Moment hierarchy for the spin-2 Heisenberg model on the trillium lattice

Spins 2 sit on the infinite trillium lattice (a chiral cubic net with three triangles at each site). Its 3D cell has four sites (A1 to A4), and A2(0,0,−1) is A2 shifted by (0,0,−1) cells. Each cell's twelve bonds are equivalent, with J = 1: A1–A2, A1–A2(0,0,−1), A1–A3, A1–A3(0,1,0), A1–A4, A1–A4(1,0,0), A2–A3, A2–A3(1,0,0), A2–A4(1,0,1), A2–A4(1,−1,1), A3–A4(0,−1,0), A3–A4(0,−1,1).
H = Σ J Sᵢ·Sⱼ counts each bond once, with ħ = 1. Bound the ground-state energy per site, e.

Bounds and proved ranges are rounded outwards (lower ends down, upper ends up), and a tiny safety margin can shift even round values. Gaps and percentages come from the printed numbers.

Let c be the mean of ⟨S·S⟩ over the bonds. Then e = 3c. Adding angular momenta shows 3c ≥ −9 on a triangle (A1, A2, A3). Multiplying by 1 gives e ≥ −9.0000.

Any state bounds e from above. These repeat a unit along the given cell vectors, perhaps with commuting or disjoint gates on top, so that interval arithmetic can evaluate them on the infinite lattice.
optimized unit | repeated by | e ≤
twelve unentangled spins | (1,0,0) (0,1,0) (0,0,3) | −6 + 10⁻⁶
twelve spins with 36 commuting gates exp(−iθSᶻSᶻ), one a bond, in local axes | (1,0,0) (0,1,0) (0,0,3) | −6.5261
two 6-site clusters | (1,0,0) (0,1,0) (0,0,3) | −6.2352
two 6-site clusters joined by six 2-site gates | (1,0,0) (0,1,0) (0,0,3) | −6.3597

The matrix ⟨P†Q⟩ over any list of operators is positive semidefinite in every state. A ground state averaged over symmetries keeps its energy, so entries can be equated under translations and 24 point operations, and many vanish or coincide by spin symmetries and time reversal. Optimizing over the remaining entries, or moments, is a semidefinite program, whose dual certificate is verified in interval arithmetic. The list is centred on A1, with 1 included, and reach is the sum of an operator's sites' distances from the centre, in bonds. For example, with A1, A2, A3 as sites 0 to 2, the matrix's real part, summed over components, includes
P \ Q | S₀ | S₁ | S₂ | iS₀×S₁ | iS₀×S₂
S₀ | 6 | c | c | −c | −c
S₁ | c | 6 | c | c | 0
S₂ | c | c | 6 | 0 | c
iS₀×S₁ | −c | c | 0 | 36 − c − ⟨(S₀·S₁)²⟩ | 6c − Re⟨(S₀·S₁)(S₀·S₂)⟩
iS₀×S₂ | −c | 0 | c | 6c − Re⟨(S₀·S₁)(S₀·S₂)⟩ | 36 − c − ⟨(S₀·S₂)²⟩

rung | operators added (how many) | moments | e ≥ | relative gap to −6.5261 | seconds
1 | Sᵢ to reach 1 (7) | 4 | −9.0001 | 38% | <0.1
2 | Sᵢ to reach 3 (79) | 54 | −9.0001 | 38% | <0.1
3 | Sᵢ·Sⱼ on bonds to reach 4 (60) | 142 | −9.0001 | 38% | 0.1
4 | Sᵢ×Sⱼ on bonds to reach 4 (60) | 308 | −7.1947 | 10% | 0.4
5 | rank-2 SᵢSⱼ on bonds to reach 4 (60) | 308 | −7.1947 | 10% | 0.5
6 | products of spins two steps apart to reach 2 (108) | 936 | −7.1088 | 8.9% | 2
7 | three-spin products to reach 2 (60) | 1185 | −7.0783 | 8.5% | 2
8 | Sᵢ to reach 4 (165); Sᵢ·Sⱼ on bonds to reach 8 (387); Sᵢ×Sⱼ on bonds to reach 5 (126); rank-2 SᵢSⱼ on bonds to reach 5 (126); three-spin products to reach 4 (252) | 6897 | −6.9718 | 6.8% | 160
Rank 2 is the symmetric traceless part of the tensor product, and pairs two steps apart get all three products. Three-spin products live on connected triples, as Sᵢ(Sⱼ·Sₖ) and Sᵢ·(Sⱼ×Sₖ). Here and below, a list inherits the bound of any list that it contains, where that is higher than its own solve gave.

Starting from rung 7's −7.0783, each group of operators is either dropped or extended by one shell, and the extensions' gains were used to choose rung 8:
operators | e ≥ if dropped | next reach (how many) | moments | e ≥ if extended
Sᵢ | −7.3119 | 4 (165) | 1814 | −7.0507
Sᵢ·Sⱼ on bonds | −7.1496 | 5 (126) | 1495 | −7.0762
Sᵢ×Sⱼ on bonds | −7.3345 | 5 (126) | 1805 | −7.0364
rank-2 SᵢSⱼ on bonds | −7.0783 | 5 (126) | 2115 | −7.0783
products of spins two steps apart | −7.1455 | 3 (270) | 2134 | −7.0653
three-spin products | −7.1088 | 3 (156) | 1962 | −7.0011
Dropping Sᵢ×Sⱼ on bonds costs most, 0.2562 or 46% of that rung's gap. Of the extensions that were run, that of three-spin products gains most, 0.0772 or 14% of that rung's gap.

Rung 8 raises the −9.0000 worked out above to −6.9718, with a separate certificate that isn't printed. So −6.9718 ≤ e ≤ −6.5261, which is 0.5261 to 0.9718 below the unentangled state's −6. Diagonalizing 8 sites with periods (1,1,0) (1,0,1) (0,1,1) gives an uncertified −5.0000, which the upper bound rules out for the infinite lattice. Minimizing and maximizing a mean under rung 7 and e ≤ −6.5261 bounds it too.
symmetry-averaged mean | rung 8, uncertified | proved range
S·S on A1–A2(−1,0,0) (2 steps) | 0.096 | −0.579 to 0.839
S·S on A1–A1(1,0,0) (2 steps) | 1.760 | −0.226 to 3.254
S·S on A1–A2(1,0,0) (3 steps) | −1.798 | −3.137 to 0.655
S·S on A1–A1(1,1,0) (3 steps) | 0.943 | −1.954 to 3.449
S·S on A1–A2(−1,0,1) (4 steps) | 0.842 | −1.751 to 2.595